Two electrons in an elliptic quantum dot

Two electrons in a trap with frequencies 1 and 2.5 have the relative Hamiltonian H = p² + ¼[x² + 6.25y²] + λ/r on ℝ², in oscillator units, with λ = 14. E₁ ≤ E₂ ≤ … are its triplet levels that are odd in x and even in y.

Bounds, including ρ, are rounded outwards (lower ones down, upper ones up). Gaps come from the printed numbers.

At λ = 0, the levels (i + ½) + 2.5(j + ½), with i odd and j even, begin with 2.75 at (1, 0), 4.75 at (3, 0), 6.75 at (5, 0), 7.75 at (1, 2), 8.75 at (7, 0), 9.75 at (3, 2), 10.75 at (9, 0), 11.75 at (5, 2), 12.75 at (1, 4), 12.75 at (11, 0) and 13.75 at (7, 2). The tangent 14/r ≥ 21/3.15 − 7r²/3.15³ takes 0.8958 off each squared trap frequency, leaving modes 0.3228 and 2.3139. So E₁ ≥ 8.307 from 6.6667 + 1.5 × 0.3228 + 0.5 × 2.3139 and E₂ ≥ 8.953 from 6.6667 + 3.5 × 0.3228 + 0.5 × 2.3139.

Trial functions are rᵏ cos lθ exp(−0.4r²), with θ the angle from the x axis and |l| ≤ k ≤ D. H sends rᵏ to (l² − k²)rᵏ⁻² + λrᵏ⁻¹ + (1.6k + 1.6)rᵏ + (0.9225 − 1.3125 cos²θ)rᵏ⁺², and between l = 1, 3 and 5, cos²θ has diagonal 3/4, 1/2, 1/2 and couplings 1/4 and 1/4.

Levels rise with λ, and if Eₙ₊₁ ≥ ρ, a state with mean η < ρ and variance σ² proves Eₙ ≥ η − σ²/(ρ − η). So start from E₁₁ ≥ 13.75, and raise λ while the Ritz value of E₁₀ (D = 28) stays under that.
λ | Ritz values just below η | η − σ²/(ρ − η) | from here on
2 | 10.60, 11.56, 12.50, 13.50 | 13.65704 − (1.78×10⁻⁶)/(13.75 − 13.65704) | E₁₀ ≥ 13.657
2.25 | 9.72, 10.71, 11.66, 12.60 | 13.5962 − (5.8×10⁻⁵)/(13.657 − 13.5962) | E₉ ≥ 13.595
4.75 | 10.02, 10.75, 11.72, 12.62 | 13.5043 − (8.1×10⁻⁶)/(13.595 − 13.5043) | E₈ ≥ 13.504
7 | 9.83, 10.95, 11.62, 12.58 | 13.4529 − (1.4×10⁻⁵)/(13.504 − 13.4529) | E₇ ≥ 13.452
9.25 | 8.98, 10.70, 11.81, 12.46 | 13.4007 − (2.6×10⁻⁶)/(13.452 − 13.4007) | E₆ ≥ 13.4
11.75 | 8.17, 9.89, 11.60, 12.71 | 13.3403 − (4.0×10⁻⁶)/(13.4 − 13.3403) | E₅ ≥ 13.34
13.5 | 8.77, 10.48, 12.20 | 13.3055 − (2.9×10⁻⁷)/(13.34 − 13.3055) | E₄ ≥ 13.305

At λ = 14, take ρ = 13.305. On the lowest three Ritz vectors, each negative eigenvalue μ of H − ρ against (H − ρ)² gives one of Lehmann's lower bounds ρ + 1/μ, from E₃ down. E₁'s gap is relative to its Coulomb shift 6.18.
D | functions | E₃ | E₂ | E₁ | σ² for E₁ | gap | time
4 | 6 | [9.47, 15.41] | [−53.75, 13.13] | ≤ 9.575 | 3.1 | – | 7 ms
6 | 12 | [9.88, 14.06] | [8.34, 11.50] | ≤ 9.095 | 1.1 | – | 10 ms
8 | 20 | [10.73, 13.22] | [8.91, 10.92] | [−43.23, 8.97] | 0.32 | 845% | 10 ms
12 | 42 | [11.28, 12.47] | [10.48, 10.67] | [8.9299, 8.9336] | 0.011 | 0.060% | 20 ms
16 | 72 | [12.296, 12.371] | [10.6468, 10.6491] | [8.932812, 8.932856] | 0.00018 | 0.00071% | 40 ms
24 | 156 | [12.367137, 12.367173] | [10.64875551, 10.64875598] | [8.932847609, 8.932847615] | 1.9×10⁻⁸ | 9.7×10⁻⁸% | 0.11 s
For E₁ alone, ρ = 8.953 would have served too. E₁'s trial state has weights 0.6368, 0.2780, 0.0704, 0.0127, 0.0018, 0.0002 in l = 1, 3, 5, 7, 9, 11, and under 0.0001 in each other l.